Consistent marginals for the XZ chain with second-neighbour bonds

Each site n ∈ ℤ has a spin ½, with Pauli matrices Xₙ, Yₙ, Zₙ, and

H = Σₙ [−XₙXₙ₊₁ − 1.5 ZₙZₙ₊₁ + XₙXₙ₊₂ + ZₙZₙ₊₂].

Bound the ground-state energy per site, e, by requiring a cluster's density matrix to look translation invariant.

Gaps and percentages come from the printed, rounded numbers, unless stated otherwise.

On sites 1…6, sharing each term equally among its copies gives

K = −(1/5) (X₁X₂ + X₂X₃ + X₃X₄ + X₄X₅ + X₅X₆) − (3/10) (Z₁Z₂ + Z₂Z₃ + Z₃Z₄ + Z₄Z₅ + Z₅Z₆) + (1/4) (X₁X₃ + X₂X₄ + X₃X₅ + X₄X₆ + Z₁Z₃ + Z₂Z₄ + Z₃Z₅ + Z₄Z₆),

whose translates add up to H. The sectors of K begin at −1.857 for even parity of the number of steps down from all spins up and −1.549 for odd. So e ≥ −1.857 (bounds are verified and rounded outwards). Averaged over translations, the true state has the same reduced density matrix (marginal) on sites 1…5 and on 2…6, and minimizing ⟨K⟩ under that condition raises the bound to −1.555. To see what matters, each row below requires one more operator to have the same mean on all its copies in the cluster. Each was picked for its gain and simplicity, from up to 13 tried at that step.

operator | copies' means in the previous optimal density matrix | e ≥ | part of the full gain so far | lost if only this row is dropped (from unrounded values)
ZₙZₙ₊₁ | 0.74, −0.30, 0.52, −0.30, 0.74 | −1.651 | 68% | 32%
XₙXₙ₊₁ | 0.67, −0.44, 0.50, −0.44, 0.67 | −1.575 | 93% | 18%
YₙYₙ₊₁ | −0.28, −0.16, −0.15, −0.16, −0.28 | −1.566 | 96% | 3%
YₙYₙ₊₂ | −0.46, −0.32, −0.32, −0.46 | −1.563 | 97% | 0.8%

The multipliers of these conditions add terms that cancel between translates. Rounded, they give the certificate

K′ = −0.12 X₁X₂ − 0.24 X₂X₃ − 0.28 X₃X₄ − 0.24 X₄X₅ − 0.12 X₅X₆ − 0.14 Z₁Z₂ − 0.38 Z₂Z₃ − 0.46 Z₃Z₄ − 0.38 Z₄Z₅ − 0.14 Z₅Z₆ + 0.24 X₁X₃ + 0.26 X₂X₄ + 0.26 X₃X₅ + 0.24 X₄X₆ + 0.24 Z₁Z₃ + 0.26 Z₂Z₄ + 0.26 Z₃Z₅ + 0.24 Z₄Z₆ − 0.06 Y₁Y₂ + 0.02 Y₂Y₃ + 0.08 Y₃Y₄ + 0.02 Y₄Y₅ − 0.06 Y₅Y₆ − 0.02 Y₁Y₃ + 0.02 Y₂Y₄ + 0.02 Y₃Y₅ − 0.02 Y₄Y₆.

The sectors of K′ begin at −1.572 for even parity and −1.583 for odd. So e ≥ −1.583. The last row's −1.563 uses the multipliers before rounding, and the full −1.555 uses all the conditions, in separate certificates.

Matrix-product states of bond dimension χ give e ≤ −1.333 (χ = 2), −1.413 (χ = 4), −1.448 (χ = 8) and −1.450 (χ = 16 to 32). The best product state found has −1.198, so the correlation energy is about 0.252. The table's three lower bounds impose no condition, equal means for the terms of H, and equal marginals. The gap from the third to −1.450 is given relative to the correlation energy.

cluster | states | no condition | terms of H | marginals | gap | time
1, 2, 3 | 8 | −2 | −2 | −2 | 218% | 0.3 s
1…4 | 16 | −2.234 | −2 | −2 | 218% | 0.02 s
1…5 | 32 | −1.763 | −1.580 | −1.572 | 48% | 0.03 s
1…6 | 64 | −1.857 | −1.573 | −1.555 | 42% | 0.05 s
1…7 | 128 | −1.621 | −1.519 | −1.497 | 19% | 0.5 s

Hence −1.497 ≤ e ≤ −1.450. The lower bound comes from the marginals on sites 1…7, by a separate certificate that is not printed. On sites 1…7, operators outside H close 32% of the gap left at −1.519.

uncertified mean | optimum on 6 spins | on 7 | trial state
XₙXₙ₊₁ | 0.156 | 0.178 | 0.202
ZₙZₙ₊₁ | 0.180 | 0.185 | 0.233
XₙXₙ₊₂ | −0.595 | −0.523 | −0.488
ZₙZₙ₊₂ | −0.534 | −0.518 | −0.410
YₙYₙ₊₁ | −0.180 | −0.181 | −0.227
YₙYₙ₊₂ | −0.406 | −0.375 | −0.306

The optimum has entropy 1.70 bits on sites 1…6 but 2.16 on 1…5, a drop that no translation-invariant state can have. On 1…7 the drop is 0.36 bits.

With coefficient g on O = ZₙZₙ₊₂, equal marginals within sites 1…6 and freshly optimized trial states with χ ≤ 16 give:

g | e ≥ | e ≤ | product state | gap | ⟨O⟩ at the optimum | in the trial state
0.25 | −1.520 | −1.482 | −1.250 | 16% | 0.750 | 0.744
0.5 | −1.392 | −1.365 | −1.013 | 7.7% | 0.155 | 0.150
1 | −1.555 | −1.450 | −1.198 | 42% | −0.534 | −0.407
1.5 | −1.886 | −1.736 | −1.500 | 64% | −0.757 | −0.780
2 | −2.292 | −2.170 | −2.000 | 72% | −0.856 | −0.912